Is there a complete gap above band 4 of a tetragonal lattice with space group P4₁?

An atom in the infinite continuum has H = −∇² + V with

V = −(sin x sin z − sin y cos z) − 0.6 [sin(x + y) sin z + sin(x − y) cos z].

The coordinates are the phases bᵢ·r of the cell's reciprocal basis, so ∇² = ∂x² + ∂y² + 0.75∂z², with energies in units of ħ²b₁²/2m. Reciprocal vectors G = (h, j, l) have integer entries, and |G|² = h² + j² + 0.75l². Bound Δ = min E₅(k) − max E₄(k), over the whole Brillouin zone of the primitive cell.

Bounds are rounded outwards (lower ones down, upper ones up), and squared distances are rounded up. Percentages and bounds on Δ come from the printed numbers, unless marked “before rounding” or “by slope”.

Term by term V ≥ −(1×2 + 0.6×2) = −3.2, and subdividing the cell proves V ≥ v = −1.84. Treated as separate oscillators (uncertified), the wells give Δ ≈ 1.2.

well at (in units of π) | per primitive cell | V | curvatures κ | quanta √(2κ) | lowest level
(0.19, 0.52, 0.81) | 4 | −1.84 | 0.672, 1.20, 2.03 | 1.16, 1.55, 2.01 | 0.52

Symmetry and time reversal leave 1/8 of the zone, a polyhedron with corners Γ = (0, 0, 0), Z = (0, 0, 1/2), M = (1/2, 1/2, 0), M′ = (1/2, −1/2, 0), A = (1/2, 1/2, 1/2) and A′ = (1/2, −1/2, 1/2), where |k|² ≤ 11/16. Plane waves up to a cutoff give upper bounds. On the rest H(k) ≥ d(G) = (|G| − |k|max)² − 1.84. If every d exceeds 1.1, subtracting Σ V|G⟩⟨G|V/(d − 1.1) over them (Schur) gives a lower matrix, whose levels below 1.1 are lower bounds at every k. Where a coarse search puts the edges, the two matrices give:

G² up to | waves | least d | E₄ at Γ | E₅ at A
3 | 29 | (√4 − 0.829)² − 1.84 ≈ −0.5 | ≤ 0.7236, no lower bound | ≤ 0.8199, no lower bound
5.75 | 81 | (√6.75 − 0.829)² − 1.84 ≈ 1.3 | [0.5908, 0.6670] | [0.5831, 0.7314]
9.75 | 147 | (√10 − 0.829)² − 1.84 ≈ 3.6 | [0.6588, 0.6606] | [0.7166, 0.7206]
14.75 | 277 | (√15.75 − 0.829)² − 1.84 ≈ 8.0 | [0.659961, 0.659994] | [0.719145, 0.719240]

With 277 waves, the symmetry points and corners show that Δ ≤ 0.7193 − 0.6599 = 0.0594:

k | levels for V = 0 | lower bands, roughly | E₄ | E₅
Γ | 0, 3/4 (×2), 1 (×4) | −0.332, 0.169, 0.169 | [0.6599, 0.6600] | [0.7565, 0.7567]
Z | 3/16 (×2), 19/16 (×8) | −0.190, −0.190, 0.544 | [0.5439, 0.5441] | [0.8787, 0.8789]
X = (1/2, 0, 0) | 1/4 (×2), 1 (×4) | −0.182, −0.077, 0.283 | [0.5242, 0.5244] | [0.8031, 0.8033]
R = (1/2, 0, 1/2) | 7/16 (×4), 23/16 (×8) | −0.103, −0.103, 0.278 | [0.2778, 0.2780] | [0.9866, 0.9869]
M | 1/2 (×4), 5/4 (×8) | −0.049, 0.068, 0.068 | [0.2350, 0.2351] | [0.9225, 0.9227]
A | 11/16 (×8) | −0.004, −0.004, 0.210 | [0.2096, 0.2098] | [0.7191, 0.7193]

In between, use that H(k) − |k|² is affine in k. Cut the domain into eight cells and freeze the four lowest states of each centre. Their top Ritz value is at least E₄ and convex in k, so the corners prove E₄ ≤ 1.0845, as the two worst cells each keep the better bound that the same test gave on a larger cell, from which they were cut:

corners (worst 6 cells) | top Ritz value there | bound kept from a larger cell
Γ, (1/2, 0, 1/4), (1/2, 0, 1/2), A′ | 1.1287, 0.4546, 0.3752, 0.4383 | 1.0845 on Γ, M, A, A′
Γ, (1/2, 0, 1/4), A, (1/2, 0, 1/2) | 1.1198, 0.4429, 0.4451, 0.3604 | 1.0845 on Γ, M, A, A′
Γ, Z, A, A′ | 1.0778, 0.7152, 0.6613, 0.6410 | –
Γ, M, (1/4, 1/4, 1/4), (1/2, 0, 1/4) | 0.9991, 0.5095, 0.5024, 0.5845 | –
Γ, (1/2, 0, 1/4), M′, (1/4, −1/4, 1/4) | 0.9932, 0.6471, 0.4799, 0.5014 | –
Γ, M, M′, (1/2, 0, 1/4) | 0.9590, 0.9058, 0.8513, 0.5133 | –

For E₅, cut the domain afresh, and in each cell add to the lower matrix a large multiple of the projector on the centre's four lowest states. That has rank four, so the least eigenvalue μ is still at most E₅. For any point c, μ − |k − c|² is concave in k, so its least value at the corners bounds the whole cell. With rounded entries this gives E₅ ≥ 0.3485:

corners (worst 6 cells) | μ there | c | squared distance to c | least difference
Γ, (1/2, 0, 1/4), (1/2, 0, 1/2), A′ | 0.5178, 0.8559, 0.9500, 0.5344 | (0.24, −0.24, 0.24) | 0.1584, 0.1253, 0.1759, 0.1859 | 0.3485
Γ, (1/2, 0, 1/4), A, (1/2, 0, 1/2) | 0.5314, 0.8555, 0.5346, 0.9236 | (0.25, 0.25, 0.25) | 0.1719, 0.1250, 0.1719, 0.1719 | 0.3595
Γ, (1/2, 0, 1/4), M′, A′ | 0.5360, 0.7489, 0.7815, 0.5702 | (0.24, −0.24, 0.24) | 0.1584, 0.1253, 0.1784, 0.1859 | 0.3776
Γ, Z, (1/2, 0, 1/2), A′ | 0.5750, 0.7895, 0.9105, 0.5506 | (0.26, −0.26, 0.26) | 0.1859, 0.1784, 0.1684, 0.1584 | 0.3891
Γ, Z, A, (1/2, 0, 1/2) | 0.5810, 0.7848, 0.5518, 0.8812 | (0.26, 0.26, 0.26) | 0.1859, 0.1784, 0.1584, 0.1684 | 0.3934
Γ, M, A, (1/2, 0, 1/4) | 0.5687, 0.7899, 0.5709, 0.7157 | (0.25, 0.25, 0.25) | 0.1719, 0.1719, 0.1719, 0.1250 | 0.3968

Conversely, E₄ ≥ 0.659961 at Γ and E₅ ≤ 0.69662 at (23/64, 23/64, 23/64), found by the bisection below, so Δ ≤ 0.036659. The slack is the distance to that, as a share of its size. Now bisect the worst cell repeatedly, each half keeping its parent's bound if that is better. Here the corner values and distances aren't rounded. For comparison, the last column uses only that √(E + 1.84) has slope at most 1 in k, with at least as many cells.

cells | max E₄ ≤ | min E₅ ≥ | Δ ≥ | slack | time | Δ ≥, by slope
3 + 3 | 1.3077 | 0.1204 | −1.1873 | 3339% | 0.6 s | −3.8743
8 + 8 | 1.0845 | 0.3541 | −0.7304 | 2092% | 2.2 s | −2.6607
40 + 40 | 0.7614 | 0.6183 | −0.1431 | 490% | 12 s | −1.5119
200 + 200 | 0.6634 | 0.6824 | 0.0190 | 48% | 63 s | −0.7538
800 + 800 | 0.66000 | 0.69629 | 0.03629 | 1.0% | 220 s | −0.3928

So 0.03629 ≤ Δ ≤ 0.036659, and the gap is complete. Before rounding, the cutoff's uncertainty in the two levels behind the upper bound makes up 29% of this interval. Discarding the cells whose bounds rule them out puts the maximum within 0.11 of Γ and the minimum within 0.32 of (23/64, 23/64, 23/64), up to symmetry, so the gap is indirect. The symmetry points and corners alone overestimate Δ by at least 0.7191 − 0.66 − 0.03666 = 0.02244. The oscillator estimate is about 33 times the gap.

The same proof at other depths gives:

V scaled by | max E₄ | min E₅ | Δ
0.25 | [1.1032, 1.1063] | [0.7041, 0.7182] | [−0.4022, −0.3850]
0.5 | [0.9742, 0.9835] | [0.7221, 0.7387] | [−0.2614, −0.2355]
0.75 | [0.8236, 0.8318] | [0.7206, 0.7339] | [−0.1112, −0.0897]
1 | [0.659961, 0.66000] | [0.69629, 0.69662] | [0.03629, 0.036659]

The gap opens between 0.75 and 1 times this depth.